Certifying the spin gap of a seven-site cluster with 12 bonds in the Hubbard model

The seven sites have one orbital each, and the 12 bonds are 1–2–3–4–5–6, 1–3, 1–4, 2–4, 2–6, 2–7, 4–6 and 5–7. The Hamiltonian is H = −Σ tᵢⱼhᵢⱼ + U Σ nᵢ↑nᵢ↓, where hᵢⱼ = Σσ (c†ᵢσ cⱼσ + h.c.) hops along a bond. The hopping tᵢⱼ is 2 on 5–6, and 1 on the other bonds, with U = 4.

For six electrons in this finite lattice model, E(S) is the lowest energy with total spin S. Which spin lies lowest, and by how much?

Bounds are rounded outwards (lower ones down, upper ones up). Gaps and percentages come from the rounded numbers.

The one-electron levels are −3.951, −1.734, −0.345, 0.857, 1, 1.446 and 2.727, so six free electrons close a shell below a gap of 1.202. Site by site, the frontier orbitals are (0.06, −0.35, 0.06, 0.31, 0.07, 0.27, −0.83) at −0.345 and (0.25, −0.65, 0.25, 0.19, 0.41, −0.41, 0.29) at 0.857.

S | multiplets | free electrons | E(S) ≤ (numerical eigenvector)
0 | 490 | −12.06 | −8.038
1 | 588 | −10.86 | −7.608
2 | 140 | −8.12 | −6.109
3 | 7 | −2.73 | −2.727

The trial states suggest Δ = E(1) − E(0) ≈ 0.430, but a positive lower bound on Δ needs a lower bound on E(1) above −8.038. We minimize ⟨H⟩ over moments for which ⟨A†B⟩ is a positive semidefinite matrix, and verify the dual solution in interval arithmetic. The sector enters as ⟨A†Z⟩ = 0 for Z = Σnᵢ − 6 and the total Sᶻ − S and S⁺, which annihilate a multiplet's top state. Moments are averaged over the symmetry (1↔3). Rung 0 draws A and B from 1, cᵢσ, nᵢ, nᵢ↑nᵢ↓, cᵢ↑cᵢ↓ and the spins Sᵢ, and each later rung adds a family, all together with adjoints, spin-rotated images and i ↔ j.

rung | added | moments | seconds | E(0) ≥ | E(1) ≥ | Δ ≥ | Δ ≤
0 | – | 123 and 223 | 0.1 | −11.708 | −10.841 | −2.803 | 4.100
1 | nᵢ↓cᵢ↑ on the 7 sites | 170 and 317 | 0.1 | −8.824 | −8.258 | −0.220 | 1.216
2 | Sᶻᵢcⱼ↑ + S⁻ᵢcⱼ↓ on the 12 bonds | 462 and 969 | 0.9 | −8.188 | −7.832 | 0.206 | 0.580
3 | Sᶻᵢcₖ↑ + S⁻ᵢcₖ↓ on the 9 pairs i, k two bonds apart | 755 and 1687 | 3.3 | −8.131 | −7.741 | 0.297 | 0.523
4 | nᵢcⱼ↑ on the 12 bonds | 1225 and 2740 | 10 | −8.110 | −7.708 | 0.330 | 0.502
5 | c†ⱼ↓cᵢ↑cᵢ↓ on the 12 bonds | 1870 and 4117 | 26 | −8.080 | −7.661 | 0.377 | 0.472

Rung 2 is the first to prove Δ > 0, and the last bracket is 22% as wide as the expected gap. For the other spins, rung 1 without the condition on S⁺ gives E(S) ≥ −6.451 for all S ≥ 2. So the ground state is a singlet, and these bounds put every other spin at least 0.377 higher. Here the sectors are small enough for verified Cholesky factorizations of H − E. With the numerical eigenvectors they give −8.0381 ≤ E(0) ≤ −8.0380 and −7.6086 ≤ E(1) ≤ −7.6085, so 0.4294 ≤ Δ ≤ 0.4296. The differences of each rung's two lower bounds, 0.566, 0.356, 0.390, 0.402 and 0.419 from rung 1 on, are only estimates. At rung 3, a rotation-invariant mixture with only ⟨S²⟩ ≥ 2 has 755 moments and gives E(1) ≥ −7.957, a loss of 0.216. Keeping Sᶻ = 1 but dropping the condition on S⁺ gives −7.743, a loss of 0.002.

Some uncertified moments at rung 5, beside the symmetry-averaged trial states', are:

moment | S = 0, optimum | S = 0, trial | S = 1, optimum | S = 1, trial
⟨Sᶻ₁⟩ | 0.000 | 0.000 | 0.060 | 0.007
⟨Sᶻ₂⟩ | 0.000 | 0.000 | 0.309 | 0.393
⟨Sᶻ₄⟩ | 0.000 | 0.000 | 0.046 | 0.043
⟨Sᶻ₅⟩ | 0.000 | 0.000 | 0.041 | 0.046
⟨Sᶻ₆⟩ | 0.000 | 0.000 | 0.060 | 0.059
⟨Sᶻ₇⟩ | 0.000 | 0.000 | 0.423 | 0.445
⟨h₁₂⟩ | 0.523 | 0.503 | 0.474 | 0.389
⟨h₁₃⟩ | 1.253 | 1.279 | 1.074 | 1.297
⟨h₁₄⟩ | 0.892 | 0.911 | 0.827 | 0.869
⟨h₂₄⟩ | 0.073 | 0.060 | 0.406 | 0.335
⟨h₂₆⟩ | 0.225 | 0.189 | 0.511 | 0.560
⟨h₂₇⟩ | 1.195 | 1.245 | 0.328 | 0.208
⟨h₄₅⟩ | 0.736 | 0.739 | 0.785 | 0.825
⟨h₄₆⟩ | 0.818 | 0.825 | 0.789 | 0.785
electrons per orbital at −0.345 | 1.523 | 1.560 | 1.027 | 1.010
electrons per orbital at 0.857 | 0.431 | 0.411 | 0.823 | 0.958
electrons per orbital at 1.000 | 0.115 | 0.096 | 0.271 | 0.125
electrons per orbital at 1.446 | 0.060 | 0.047 | 0.058 | 0.041

For other values of U the first rungs give these lower bounds on Δ.

U | E(0) ≤ | E(1) ≤ | difference | rung 1 | rung 2 | rung 3
−8 | −28.529 | −23.088 | 5.441 | 4.087 | 4.375 | 4.615
−2 | −15.312 | −13.309 | 2.003 | 1.713 | 1.780 | 1.857
1 | −10.728 | −9.839 | 0.889 | 0.814 | 0.859 | 0.873
2 | −9.626 | −8.963 | 0.663 | 0.411 | 0.572 | 0.613
8 | −6.301 | −6.044 | 0.257 | −0.837 | −0.111 | 0.012
16 | −4.919 | −4.817 | 0.102 | −1.179 | −0.315 | −0.184